22 free fermions in a floor plan of eight rectangles

· A · ·
· B C ·
D E F G
H · · ·

The lettered columns are 1, 1, 1 and 2 wide, and the rows, from the top, 1, 3, 2 and 1 high. Spinless fermions fill the lowest 22 levels λₙ of the continuum −∇² in their union, which has hard walls. Bound each level and the total energy. Which level is sin πx sin πy?

Bounds are rounded outwards (lower ones down, upper ones up). Gaps and percentages come from the printed bounds.

With area 18, the Li–Yau bound on the sum is 2π×22²/18 ≥ 168.9. Cutting the region into rectangles, and freeing each side that isn't entirely wall, lowers every level. A rectangle's levels are π² times the sum of (half-waves/length)² along x and y:

piece | size | hard on | levels/π²
A | 1×1 | left, right, top | 1 + (1/2)² = 5/4; too high: 1 + (3/2)² = 13/4
BC | 2×3 | left, right | (1/2)² + 0 = 1/4; (1/2)² + (1/3)² = 13/36; (1/2)² + (2/3)² = 25/36; 1 + 0 = 1; 1 + (1/3)² = 10/9; (1/2)² + 1 = 5/4; 1 + (2/3)² = 13/9; too high: 1 + 1 = 2
D | 1×2 | left, top | (1/2)² + (1/4)² = 5/16; (1/2)² + (3/4)² = 13/16; too high: (1/2)² + (5/4)² = 29/16
EFG | 4×2 | right, bottom | (1/8)² + (1/4)² = 5/64; (3/8)² + (1/4)² = 13/64; (5/8)² + (1/4)² = 29/64; (1/8)² + (3/4)² = 37/64; (3/8)² + (3/4)² = 45/64; (7/8)² + (1/4)² = 53/64; (5/8)² + (3/4)² = 61/64; (7/8)² + (3/4)² = 85/64; (9/8)² + (1/4)² = 85/64; (1/8)² + (5/4)² = 101/64; (3/8)² + (5/4)² = 109/64; too high: (9/8)² + (3/4)² = 117/64
H | 1×1 | left, right, bottom | 1 + (1/2)² = 5/4; too high: 1 + (3/2)² = 13/4

Hard partitions raise every level:

piece | size | levels/π²
A, H | 1×1 | 1 + 1 = 2; too high: 1 + 2² = 5
BC | 2×3 | (1/2)² + (1/3)² = 13/36; (1/2)² + (2/3)² = 25/36; 1 + (1/3)² = 10/9; (1/2)² + 1 = 5/4; 1 + (2/3)² = 13/9; 1 + 1 = 2; (1/2)² + (4/3)² = 73/36; too high: (3/2)² + (1/3)² = 85/36
DEFG | 5×2 | (1/5)² + (1/2)² = 29/100; (2/5)² + (1/2)² = 41/100; (3/5)² + (1/2)² = 61/100; (4/5)² + (1/2)² = 89/100; (1/5)² + 1 = 26/25; (2/5)² + 1 = 29/25; 1 + (1/2)² = 5/4; (3/5)² + 1 = 34/25; (4/5)² + 1 = 41/25; (6/5)² + (1/2)² = 169/100; 1 + 1 = 2; (7/5)² + (1/2)² = 221/100; (1/5)² + (3/2)² = 229/100; too high: (2/5)² + (3/2)² = 241/100

Crouzeix–Raviart levels μₙ on triangles of diameter at most h give 1/λₙ ≤ 1/μₙ + (0.1893h)² (Liu). This proves λ₂₅ ≥ 22.7, which lets the Lehmann–Goerisch method turn 24 piecewise polynomial Ritz functions into lower bounds. Level by level, there are four lower bounds and two upper ones:

n | ≥ cut | ≥ enclosing 5×7 box | ≥ Liu | ≥ Lehmann | ≤ Ritz | ≤ partitioned
1 | 0.77 | 0.59 | 2.04 | 2.0632 | 2.0633 | 2.87
2 | 2.00 | 1.20 | 3.30 | 3.3165 | 3.3166 | 3.57
3 | 2.46 | 1.78 | 3.79 | 3.8188 | 3.8189 | 4.05
4 | 3.08 | 2.20 | 5.05 | 5.0925 | 5.0926 | 6.03
5 | 3.56 | 2.38 | 5.85 | 5.9047 | 5.9048 | 6.86
6 | 4.47 | 3.39 | 7.64 | 7.7348 | 7.7349 | 8.79
7 | 5.70 | 3.61 | 8.50 | 8.6052 | 8.6054 | 10.27
8 | 6.85 | 3.75 | 9.58 | 9.7303 | 9.7305 | 10.97
9 | 6.93 | 4.35 | 10.15 | 10.3002 | 10.3004 | 11.45
10 | 8.01 | 4.80 | 10.84 | 10.9617 | 10.9619 | 12.34
11 | 8.17 | 5.36 | 11.57 | 11.7391 | 11.7393 | 12.34
12 | 9.40 | 5.43 | 11.93 | 12.0963 | 12.0964 | 13.43
13 | 9.86 | 6.51 | 12.55 | 12.7264 | 12.7266 | 14.26
14 | 10.96 | 6.61 | 13.46 | 13.6637 | 13.6640 | 16.19
15 | 12.33 | 6.77 | 14.40 | 14.6211 | 14.6214 | 16.68
16 | 12.33 | 7.12 | 15.83 | 16.0992 | 16.0997 | 19.74
17 | 12.33 | 7.64 | 16.14 | 16.4426 | 16.4432 | 19.74
18 | 13.10 | 8.12 | 16.72 | 17.0361 | 17.0375 | 19.74
19 | 13.10 | 8.58 | 17.19 | 17.4902 | 17.4911 | 19.74
20 | 14.25 | 8.83 | 19.38 | 19.7368 | 19.7396 | 20.02
21 | 15.57 | 9.53 | 20.26 | 20.7634 | 20.7733 | 21.82
22 | 16.80 | 10.07 | 21.04 | 21.5253 | 21.5335 | 22.61

Below, bracketing sums the cut and partitioned columns, and the finer Liu row and the last row sum theirs. The other rows are separate runs. Rows with a polynomial degree use Lehmann–Goerisch and Ritz, on meshes that are plain or graded towards the re-entrant corners. Liu's totals are compared with the last upper bound.

method | size | total ≥ | total ≤ | gap/upper | time
bracketing | 5 and 4 pieces | 192 | 294 | 35% | –
Liu, h = 0.56 | 442 edges | 209.4 | – | 20% | 60 ms
Liu, h = 0.14 | 7384 edges | 257.2 | – | 1.6% | 1.1 s
degree 2 | 131 functions | no bound, as Ritz value 24 is 26.82 | 286.6 | – | 10 ms
degree 3 | 313 functions | no bound, as Ritz value 24 is 22.77 | 263.7 | – | 20 ms
degree 3, graded | 757 functions | 240 | 263 | 8.7% | 70 ms
degree 5, graded | 3431 functions | 261.468 | 261.495 | 0.010% | 0.3 s

The function sin πx sin πy vanishes on every grid line, so 2π² = 19.739… is an exact level. Only the enclosure of λ₂₀ contains it, so it is that level, and simple. It has 18 nodal domains, where Courant's theorem allows 20.